The saturation field of a Heisenberg magnet on the infinite square lattice of linked tetrahedra

Site i has spin sᵢ and spin vector Sᵢ (ħ = 1), for which its name also stands. Letters name the sites of a cell, subscripts give the cell's coordinates, and H is the sum of h over all translations. When −BΣᵢ Sᵢᶻ is added, the fully polarized state is a ground state exactly when B ≥ B*. Enclose B* for
  (a) h = 2a₀₀·b₀₀ + 2b₀₀·c₀₀ + 2c₀₀·d₀₀ + 2a₀₀·d₀₀ + 3a₀₀·c₀₀ + 3b₀₀·d₀₀ + 3a₁₀·c₀₀ + 3b₀₁·d₀₀, with all spins 5/2
  (b) h = a₀₀·b₀₀ + b₀₀·c₀₀ + c₀₀·d₀₀ + a₀₀·d₀₀ + 2a₀₀·c₀₀ + 2b₀₀·d₀₀ + a₁₀·c₀₀ + b₀₁·d₀₀, with all spins 5/2
  (c) h = a₀₀·b₀₀ + b₀₀·c₀₀ + c₀₀·d₀₀ + a₀₀·d₀₀ + a₀₀·c₀₀ + b₀₀·d₀₀ + 2a₁₀·c₀₀ + 2b₀₁·d₀₀, with all spins 1
  (d) h = a₀₀·b₀₀ + b₀₀·c₀₀ + c₀₀·d₀₀ + a₀₀·d₀₀ + a₀₀·c₀₀ + b₀₀·d₀₀ + a₁₀·c₀₀ + b₀₁·d₀₀, with all spins 1/2

(a) Put nᵢ = sᵢ − Sᵢᶻ ≥ 0 and let J be the couplings. Counted from the polarized state, the energy is Σ Jnᵢnⱼ + Σ (B − Σⱼ Jsⱼ)nᵢ plus the transverse exchange. With |A|² = A†A, that exchange is the cross part of W/2, where
  W = |a₀₀⁺ + c₀₀⁺|² + |b₀₀⁺ + d₀₀⁺|² + 3|c₀₀⁺ + a₁₀⁺|² + 3|d₀₀⁺ + b₀₁⁺|² + 2|a₀₀⁺ + b₀₀⁺ + c₀₀⁺ + d₀₀⁺|² + translates.
The rest of W is Σ κᵢSᵢ⁻Sᵢ⁺, and Sᵢ⁻Sᵢ⁺ = nᵢ(2sᵢ + 1 − nᵢ) ≤ 2sᵢnᵢ. Both W and Σ Jnᵢnⱼ are nonnegative and can be dropped. So no number of flips lowers the energy once B ≥ Σⱼ Jsⱼ + κᵢsᵢ at every site:
site | Σⱼ Jsⱼ | κᵢ | field
a | 25 | 1 + 3 + 2 = 6 | 40
b | 25 | 1 + 3 + 2 = 6 | 40
c | 25 | 1 + 3 + 2 = 6 | 40
d | 25 | 1 + 3 + 2 = 6 | 40
So B* ≤ 40.

One magnon, made by Σ uᵢSᵢ⁻, lowers the energy if B < Σ Jsᵢsⱼ(uᵢ − uⱼ)²/Σ sᵢuᵢ². With u = (1, 0, −1, 0) in every cell,
  B* ≥ [50·1² + (75/2)·2²]/[5·1²] = 40. The bounds meet, so B* = 40.

(b) Now
  W = |a₀₀⁺ + c₀₀⁺|² + |b₀₀⁺ + d₀₀⁺|² + |c₀₀⁺ + a₁₀⁺|² + |d₀₀⁺ + b₀₁⁺|² + |a₀₀⁺ + b₀₀⁺ + c₀₀⁺ + d₀₀⁺|² + translates.
It is enough that B reach these fields:
site | Σⱼ Jsⱼ | κᵢ | field
a | 25/2 | 1 + 1 + 1 = 3 | 20
b | 25/2 | 1 + 1 + 1 = 3 | 20
c | 25/2 | 1 + 1 + 1 = 3 | 20
d | 25/2 | 1 + 1 + 1 = 3 | 20
So B* ≤ 20.

With u = (1, 0, −1, 0) in every cell,
  B* ≥ [25·1² + (75/4)·2²]/[5·1²] = 20. The bounds meet, so B* = 20.

(c) Now
  W = 2|c₀₀⁺ + a₁₀⁺|² + 2|d₀₀⁺ + b₀₁⁺|² + |a₀₀⁺ + b₀₀⁺ + c₀₀⁺ + d₀₀⁺|² + translates.
It is enough that B reach these fields:
site | Σⱼ Jsⱼ | κᵢ | field
a | 5 | 2 + 1 = 3 | 8
b | 5 | 2 + 1 = 3 | 8
c | 5 | 2 + 1 = 3 | 8
d | 5 | 2 + 1 = 3 | 8
So B* ≤ 8.

With u = (1, 0, −1, 0) in every cell,
  B* ≥ [4·1² + 3·2²]/[2·1²] = 8. The bounds meet, so B* = 8.

(d) Now
  W = |c₀₀⁺ + a₁₀⁺|² + |d₀₀⁺ + b₀₁⁺|² + |a₀₀⁺ + b₀₀⁺ + c₀₀⁺ + d₀₀⁺|² + translates.
It is enough that B reach these fields:
site | Σⱼ Jsⱼ | κᵢ | field
a | 2 | 1 + 1 = 2 | 3
b | 2 | 1 + 1 = 2 | 3
c | 2 | 1 + 1 = 2 | 3
d | 2 | 1 + 1 = 2 | 3
So B* ≤ 3.

With u = (0, 1, 0, −1) in every cell,
  B* ≥ [1² + (1/2)·2²]/[1²] = 3. The bounds meet, so B* = 3.